Weighted clusters for a Kitaev-type model in a field on a bond-depleted checkerboard lattice, K = (1, 1), h = 0.4

Spins 1/2 with Pauli matrices σ = (X, Y, Z) sit on an infinite checkerboard lattice with 1/2 of its bonds removed. Its 2D cell has four sites (A1 to A4), and A4(1,0) is A4 shifted by (1,0) cells. Each cell's six bonds form two symmetry classes:
class 1, K₁ = 1: x-bonds A1–A4, A2–A3 (making dimers)
class 2, K₂ = 1: y-bonds A1–A2, A3–A4(1,0); z-bonds A1–A2(−1,−1), A3–A4(0,1) (making chains)
H = Σ K σᵞᵢσᵞⱼ − h Σ (Xᵢ + Yᵢ + Zᵢ) counts each bond once, with h = 0.4. Here γ is the bond's own axis. Bound the ground-state energy per site, e.

Bounds are rounded outwards (lower ones down, upper ones up), and the levels in the term-by-term sum down. Gaps and percentages come from the printed numbers.

Let k₁, k₂ be the means of ⟨σᵞσᵞ⟩ over each class and m that of ⟨X + Y + Z⟩ over the sites. Then e = 0.5 k₁ + k₂ − 0.4 m. A symmetry that permutes the bonds' axes permutes X, Y and Z with them, by a rotation that includes time reversal if the permutation is odd. One bond is diagonal in Bell states, with levels −1, −1, 1, 1. X + Y + Z is ±√3. Term by term, e ≥ −(3/2) × 1 − 0.6929 = −2.1929.

Any state bounds e from above. These repeat a unit along the given cell vectors, perhaps with commuting or disjoint gates on top, so that interval arithmetic can evaluate them on the infinite lattice.
optimized unit | repeated by | e ≤
four unentangled spins | (1,0) (0,1) | −0.62 + 10⁻⁶
four spins with 6 commuting gates exp(−iθSᶻSᶻ), one a bond, in local axes | (1,0) (0,1) | −0.7921
one 16-site cluster | (2,0) (1,−2) | −0.8187
one 16-site cluster joined by four 4-site gates | (2,0) (1,−2) | −0.8304

For Anderson's cluster bound, spread one cell's total couplings, 2 for k₁, 4 for k₂ and −1.6 for m, over the matching terms in a cluster, to make an operator W. Averaged over its symmetry copies, ⟨W⟩ = 4e in the ground state, so e ≥ λ/4 for its lowest eigenvalue λ. The weights can be tuned, and other terms added with weights that cancel over equivalent places, since neither changes that average. These are five of 38 clusters tried with tuned weights, each the best trade-off of bound and simplicity in its size range, except IV, picked as a weaker contrast:
I, A1 with its three neighbours and one further site: A1, A4, A2(−1,−1), A2, A3(0,−1)
II, A1 with its three neighbours and three further sites: A1, A4, A2(−1,−1), A2, A3(−1,−1), A3(0,−1), A1(−1,−1)
III, A1 with its three neighbours and four further sites: A1, A4, A2(−1,−1), A2, A3(−1,−1), A3(−1,0), A3(0,−1), A1(−1,−1)
IV, a class-1 bond with its four neighbours and two further sites: A1, A4, A2, A3(−1,0), A3(0,−1), A2(−1,−1), A3, A2(−1,0)
V, an octagon with two of its eight neighbours: A1, A2, A3, A4(1,0), A1(1,0), A2(0,−1), A3(0,−1), A4, A4(0,1), A1(1,1)

The table has certified lower bounds on e, with the number of free weights in brackets. The gap is from a row's best bound to the best trial state's energy, relative to that energy's magnitude, 0.8304.
cluster | sites | bonds by class | equal weights | tuned weights | added one- and two-site terms | added three-site terms | gap | seconds
I | 5 | 1+3 | −1.1861 | −1.1390 (6) | −0.9464 (49) | −0.9444 (103) | 14% | 0.7
II | 7 | 2+4 | −1.1542 | −1.0965 (10) | −0.9354 (102) | not run | 13% | 2
III | 8 | 2+5 | −1.1346 | −1.0788 (12) | −0.9218 (145) | not run | 11% | 7
IV | 8 | 3+4 | −1.1591 | −1.0909 (5) | −0.9383 (45) | not run | 13% | 1
V | 10 | 4+6 | −1.0972 | −1.0685 (8) | not run | not run | 29% | 1
On III, tuned weights close 18% of the gap from −1.1346 and added one- and two-site terms 52%.

Number the sites of V from 1 to 10. Each row's terms share its weight evenly.
for | terms | equal weight | mean in a ground state of that W | tuned weight
k₁ | 1–8, 4–5 | 1 | −0.422 | 0.69
k₁ | 2–3 | 0.5 | −0.321 | 1.07
k₁ | 6–7 | 0.5 | −0.406 | 0.24
k₂ | 1–2, 3–4 | 4/3 | −0.607 | 1.83
k₂ | 2–10, 3–9 | 4/3 | −0.660 | 1.57
k₂ | 5–6, 7–8 | 4/3 | −0.699 | 0.6
m | 1, 4 | −0.32 | 0.990 | −0.37
m | 2, 3 | −0.32 | −0.531 | −0.47
m | 5, 8 | −0.32 | 0.594 | −0.23
m | 6, 7 | −0.32 | 0.659 | −0.21
m | 9, 10 | −0.32 | 1.357 | −0.32
Equal weights let m be −0.531 on site 2 but 1.357 on the equivalent site 9. Tuning gives these two terms the weights −0.24 and −0.16, and both means become 0.717 in a mixture of the tuned W's lowest states. With these rounded weights, interval Cholesky factorization proves W ≥ −4.2738, so e ≥ −1.0685.

The best lower bound is the table's entry for III with added one- and two-site terms, whose certificate isn't printed. So −0.9218 ≤ e ≤ −0.8304, which is 0.2104 to 0.3018 below the unentangled state's −0.62. Diagonalizing 16 sites with periods (2,0) (0,2) gives an uncertified −0.8772.
uncertified mean | optimum of cluster III | best trial state | difference × coefficient in e
k₁ | −0.4877 | −0.4417 | 0.0230
k₂ | −0.5290 | −0.4345 | 0.0945
m | 0.3722 | 0.4378 | −0.0262
The last column adds up to 0.0913, which differs from cluster III's gap of 0.0914 owing to rounding.

Retuning cluster III, without added terms, at other values of h gives these bounds, beside its uncertified means:
h | e ≥ | k₁ | k₂ | m
0 | −0.8492 | −0.53 | −0.58 | −0.03
0.2 | −0.9411 | −0.54 | −0.55 | 0.58
0.6 | −1.2541 | −0.47 | −0.45 | 0.96
0.8 | −1.4615 | −0.40 | −0.37 | 1.11
1.2 | −1.9579 | −0.24 | −0.21 | 1.36
Used as a trial state at another h, the original ground state has energy e + (−m)(h − 0.4), which can't be below that row's bound. Since e ≤ −0.8304, h = 1.2 gives m ≤ (−1.9579 + 0.8304)/(−0.8) ≤ 1.410 and h = 0 gives m ≥ (−0.8492 + 0.8304)/0.4 ≥ −0.047.